Bazley's bounds for two particles on a 3-sphere, with inverse-quartic repulsion

Two spin-½ fermions on the surface of a 3-sphere in ℝ⁴ have H = −½(∇₁² + ∇₂²) + V, with V = 3/r⁴ along the chord r, for unit radius. E is the lowest level of symmetry ¹P°, whose states are functions of r times z₁ + z₂.

Bounds are rounded outwards (lower ones down, upper ones up). Gaps come from the printed numbers.

Write the state as f(r) times the free state with orbital momenta 0 and 1. On f, H = 3/2 + K + V, and means ⟨…⟩ have the weight r²(4 − r²)^(3/2) on [0, 2]. Here Krᵏ = ¼k(k + 6) rᵏ − k(k + 1) rᵏ⁻², so Kr² = −6 + 4r². ⟨Krᵏ⟩ = 0 gives ⟨r²⟩ = 3/2, ⟨r⁴⟩ = 3, ⟨r⁶⟩ = 7 and ⟨r⁸⟩ = 18.

K has eigenfunctions f₀ = 1 and f₁ = 1 − (2/3)r², at 0 and 4, and ⟨f₁²⟩ = ⟨1 − (4/3)r² + (4/9)r⁴⟩ = 1 − 2 + 4/3 = 1/3. If P projects on the first n, Schwarz's inequality gives Bazley's V ≥ P(PV⁻¹P)⁻¹P. K plus this smaller operator is an n × n matrix with all other levels untouched, so its levels are lower bounds. V⁻¹ = r⁴/3 needs
⟨f₀|r⁴|f₀⟩ = ⟨r⁴⟩ = 3
⟨f₀|r⁴|f₁⟩ = ⟨r⁴ − (2/3)r⁶⟩ = 3 − 14/3 = −5/3
⟨f₁|r⁴|f₁⟩ = ⟨r⁴ − (4/3)r⁶ + (4/9)r⁸⟩ = 3 − 28/3 + 8 = 5/3.
Normalized, V⁻¹ ≈ [[1.000, −0.9623], [−0.9623, 1.667]], which is inverted before rounding.
n = 1 gives the level 3/3 ≈ 1.000 < 4, so E − 3/2 ≥ 1.000.
For n = 2, inverting and adding K gives [[2.250, 1.299], [1.299, 5.350]], with lowest eigenvalue 3.8 − √(1.55² + 1.299²) ≈ 1.778 < 10, so E − 3/2 ≥ 1.777.

Against the weight's r², ⟨r⁻⁴⟩ diverges, so first-order theory gives no upper bound. Here are the bounds on E − 3/2, with gaps relative to V's shift of this level, about 1.95.
n | lower | below the final upper bound
1 | 1.000 | 49%
2 | 1.777 | 8.7%
4 | 1.9414 | 0.25%
8 | 1.9443 | 0.10%
16 | 1.9462400 | 0.00028%
32 | 1.946245414 | 6.5×10⁻⁷%
Inner projections and Rayleigh–Ritz on 24 powers of r, odd ones included and the trial ones starting at r (0.27 s), give 1.9462454254 ≤ E − 3/2 ≤ 1.9462454267. Altogether 3.4462454254 ≤ E ≤ 3.4462454267.